Weighted cluster bounds for the spinless t–V model on a chain with triangles and three sites per cell at n = 7/9

Spinless fermions move on an infinite one-dimensional lattice with sites A, B and C in each cell. Each cell's bonds, with the far end's cell offset in brackets, are of three types:
  α: A–C, A–C(1)
  β: B–C
  γ: C–C(1)
Coordination numbers are 2 for A, 1 for B, and 5 for C.

  H = Σ_bonds [−t T_ij + V n_i n_j],

with T_ij = c†_i c_j + h.c. and n_i = c†_i c_i. Here t = 1 and V = 1.5. There are n = 7/9 fermions per site, or 7/3 per cell, and e is the ground-state energy per site. How well do clusters of 2 to 14 sites bound e from below?

Bounds are rounded outwards (lower ones down, upper ones up), and levels are rounded down unless marked “about”; a tiny safety margin can shift even round values. Unless stated otherwise, gaps and percentages come from the printed numbers.

Single bonds. Sharing each site's terms equally among its bonds writes H − μ Σ n_i, with μ = 9, as a sum of two-site operators h.
  α, 2 per cell (1 = A, 2 = C): h = −T_12 + 1.5 n_1 n_2 − 4.5 n_1 − 1.8 n_2. With N = 0 to 2 fermions the lowest levels are 0, −3.15 − 0.05√1129 ≥ −4.8301 and −4.8.
  β, 1 per cell (1 = B, 2 = C): h = −T_12 + 1.5 n_1 n_2 − 9 n_1 − 1.8 n_2. The levels are 0, −5.4 − 0.2√349 ≥ −9.1364 and −9.3.
  γ, 1 per cell (1 = C, 2 = C): h = −T_12 + 1.5 n_1 n_2 − 1.8(n_1 + n_2). The levels are 0, −2.8 and −2.1.
A cell has ⟨Σ n_i⟩ = 7/3, so e ≥ [2 × (−4.8301) − 9.3 − 2.8 + 9 × 7/3]/3 = −0.2534.

Upper bounds come from trial states. Uncorrelated sites, filled at random, have energy 98/81. A Hartree–Fock state with about equal densities on equivalent sites gives e ≤ 0.2360. Matrix-product states of bond dimension 16 and 40 give e ≤ 0.2307 and 0.2306. A gap is the distance from a lower bound to 0.2306, relative to the energy 98/81 − 0.2306 ≈ 0.9793 gained over the uncorrelated sites.

Anderson's clusters. Averaging a ground state over the lattice's symmetries keeps its energy and gives equivalent terms equal means. So if a cluster operator h has the same total coefficient, for each type of term, as one cell of H − μ Σ n_i, then 3e − (7/3)μ = ⟨h⟩, which is at least the lowest level λ of h over all sectors of particle number. Each bound has its own best μ, and a cluster's means refer to a mixture of the lowest states of h with the right density. Several clusters (I, II, …) may share h, and then their λ add. In equal sharing, each of them counts once for every symmetric copy that it has per cell. The table gives the lower bound on e when each total is shared equally, and when the shares are optimized. Sites are named by position, so B1 is site B of cell 1.
row | sites | shape | bonds | largest sector | equal weights | optimized | gap | seconds
(a) | A0 C0 C1; A0 B0 C0 | triangle; path | 2α 1γ; 1α 1β | 3 | −0.0551 | 0.1185 | 11% | <0.1
(b) | A0 B0 C0 C1 | triangle, one dangling site | 2α 1β 1γ | 6 | 0.0544 | 0.1456 | 8.7% | <0.1
(c) | A0 B0 C0 B1 C1 | triangle, two dangling sites | 2α 2β 1γ | 10 | 0.1553 | 0.1553 | 7.7% | <0.1
(d) | A0 C0 A1 B1 C1 C2 | two triangles, one dangling site | 4α 1β 2γ | 20 | −0.0052 | 0.1862 | 4.5% | <0.1
(e) | A0 B0 C0 A1 B1 C1 C2 | two triangles, two dangling sites | 4α 2β 2γ | 35 | 0.0402 | 0.1889 | 4.3% | 0.2
(f) | A0 C0 A1 B1 C1 A2 C2 C3 | three triangles, one dangling site | 6α 1β 3γ | 70 | −0.0454 | 0.2059 | 2.5% | 0.3
(g) | A0 C0 A1 B1 C1 A2 B2 C2 C3 | three triangles, two dangling sites | 6α 2β 3γ | 126 | −0.0142 | 0.2121 | 1.9% | 0.2
(h) | A0 C0 A1 C1 A2 B2 C2 A3 C3 C4 | four triangles, one dangling site | 8α 1β 4γ | 252 | −0.0671 | 0.2096 | 2.1% | 0.5
(i) | A0 B0 C0 A1 B1 C1 A2 B2 C2 C3 | three triangles, three dangling sites | 6α 3β 3γ | 252 | 0.0657 | 0.2131 | 1.8% | 0.6
(j) | A0 C0 A1 C1 A2 B2 C2 A3 C3 A4 C4 C5 | five triangles, one dangling site | 10α 1β 5γ | 924 | −0.0462 | 0.2119 | 1.9% | 2
(k) | A0 C0 A1 B1 C1 A2 B2 C2 A3 B3 C3 C4 | four triangles, three dangling sites | 8α 3β 4γ | 924 | −0.0154 | 0.2177 | 1.3% | 1
(l) | A0 C0 A1 C1 A2 C2 A3 B3 C3 A4 C4 A5 C5 C6 | six triangles, one dangling site | 12α 1β 6γ | 3432 | −0.0295 | 0.2140 | 1.7% | 5
(m) | A0 C0 A1 B1 C1 A2 B2 C2 A3 B3 C3 A4 C4 C5 | five triangles, three dangling sites | 10α 3β 5γ | 3432 | −0.0001 | 0.2193 | 1.2% | 16
With equal weights (d), (e), (f), (g), (h), (i), (j), (k), (l) and (m) each lose to some smaller cluster. Optimized, (d) with 6 sites beats every equal-weight row. At equal size, optimized (i) beats (h), (k) beats (j) and (m) beats (l) despite having fewer bonds.

Number the sites as listed, from 1. Row (a) has bonds α 12 13, γ 23 in I and α 13, β 23 in II. Its optimized weights, at μ = 4.29, round to
  h on I = −2(T_12 + T_13)/2 − T_23 + 3(n_1 n_2 + n_1 n_3)/2 + 1.5 n_2 n_3 − 4.29 n_1 − 2.43(n_2 + n_3)/2.
  h on II = −T_23 + 1.5 n_2 n_3 − 4.29 n_2 − 1.86 n_3.
With 0, 1, 2, … fermions the lowest levels are about 0.00, −5.006, −5.005, −2.22 on I; 0.00, −4.649, −4.650, −4.650 on II. The proved minima give e ≥ [−5.0065 − 4.6501 + 4.29 × 7/3]/3 = 0.1178. A separate certificate, not shown, has less rounded coefficients, and its own minima over all particle numbers give 0.1185.

Row (b) has bonds α 13 14, β 23, γ 34. Its optimized weights, at μ = 4.33, round to
  h = −T_13 − T_14 − T_23 − T_34 + 1.54 n_1 n_3 + 1.46 n_1 n_4 + 1.5 n_2 n_3 + 1.5 n_3 n_4 − 4.33 n_1 − 4.33 n_2 − 3.03 n_3 − 1.3 n_4.
The levels are about 0.00, −5.57, −9.668, −9.666, −6.99. The proved minimum gives e ≥ [−9.6678 + 4.33 × 7/3]/3 ≥ 0.1451. A separate certificate with less rounded coefficients gives 0.1456.

Row (d) has bonds α 12 15 35 36, β 45, γ 25 56. Its optimized weights, at μ = 5.45, round to
  h = −0.92(T_12 + T_36)/2 − 1.08(T_15 + T_35)/2 − T_45 − (T_25 + T_56)/2 + 0.76(n_1 n_2 + n_3 n_6)/2 + 2.24(n_1 n_5 + n_3 n_5)/2 + 1.5 n_4 n_5 + 1.5(n_2 n_5 + n_5 n_6)/2 − 5.45(n_1 + n_3)/2 − 5.45 n_4 − 1.39(n_2 + n_6)/2 − 4.06 n_5.
The levels are about 0.00, −6.04, −9.26, −11.75, −12.157, −12.163, −10.35. The proved minimum gives e ≥ [−12.1630 + 5.45 × 7/3]/3 ≥ 0.1845. A separate certificate with less rounded coefficients gives 0.1862.

Row (g) has bonds α 12 15 35 38 68 69, β 45 78, γ 25 58 89. In its certificate, at μ = 5.17, h is the sum over rows of the coefficient times the average of the operators.
operators | equal share | mean at equal shares (uncertified) | optimized coefficient, rounded
T_ij on α bonds, total −2:
  T_12, T_69 | 1/3 | 0.19 | −0.88
  T_15, T_68 | 1/3 | 0.28 | −1.02
  T_35, T_38 | 1/3 | 0.30 | −0.1
T_ij on γ bonds, total −1:
  T_25, T_89 | 2/3 | 0.31 | −0.63
  T_58 | 1/3 | 0.08 | −0.37
n_i n_j on α bonds, total 3:
  n_1 n_2, n_6 n_9 | 1/3 | 0.71 | 0.13
  n_1 n_5, n_6 n_8 | 1/3 | 0.08 | 0.85
  n_3 n_5, n_3 n_8 | 1/3 | 0.09 | 2.02
n_i n_j on γ bonds, total 1.5:
  n_2 n_5, n_8 n_9 | 2/3 | 0.07 | 0.54
  n_5 n_8 | 1/3 | 0.01 | 0.96
n_i on A, total −5.17:
  n_1, n_6 | 2/3 | 0.89 | −4.09
  n_3 | 1/3 | 0.95 | −1.08
n_i on C, total −5.17:
  n_2, n_9 | 1/2 | 0.81 | −0.39
  n_5, n_8 | 1/2 | 0.11 | −4.78
The terms that leave no choice add −(T_45 + T_78)/2 + 1.5(n_4 n_5 + n_7 n_8)/2 − 5.17(n_4 + n_7)/2.
The levels are about 0.00, −3.36, −6.20, −8.36, −10.48, −11.37, −11.426, −11.428, −11.10, −9.51. The proved minimum gives e ≥ [−11.4279 + 5.17 × 7/3]/3 ≥ 0.2118. A separate certificate with less rounded coefficients gives 0.2121. Equal weights let ⟨n_2⟩ exceed ⟨n_5⟩ by 0.70, and the optimum brings both to about 0.39.

Reweighting (g) gains 0.2263, or 92% of its gap at equal weights. By the unrounded bounds of separate runs, reweighting only n_i gives 97% of that gain, only n_i n_j gives 94% and only T_ij gives 11%. Reweighting all but n_i gives 98%, all but n_i n_j gives over 99% and all but T_ij gives 99%.

The gap 0.0185 of (g) splits among the terms of H by the difference of their uncertified means:
term | coefficient per site | mean in the bound | in the best trial state | part of the gap
T_ij on α bonds | −2/3 | 0.1422 | 0.1505 | −0.0055
T_ij on β bonds | −1/3 | 0.2294 | 0.2192 | 0.0034
T_ij on γ bonds | −1/3 | 0.5803 | 0.5306 | 0.0166
n_i n_j on α bonds | 1 | 0.3696 | 0.3678 | −0.0018
n_i n_j on β bonds | 0.5 | 0.3660 | 0.3672 | 0.0006
n_i n_j on γ bonds | 0.5 | 0.0485 | 0.0589 | 0.0052

Result: 0.2193 ≤ e ≤ 0.2306, a gap of 1.2%. The lower bound comes from row (m), by a separate certificate that is not shown.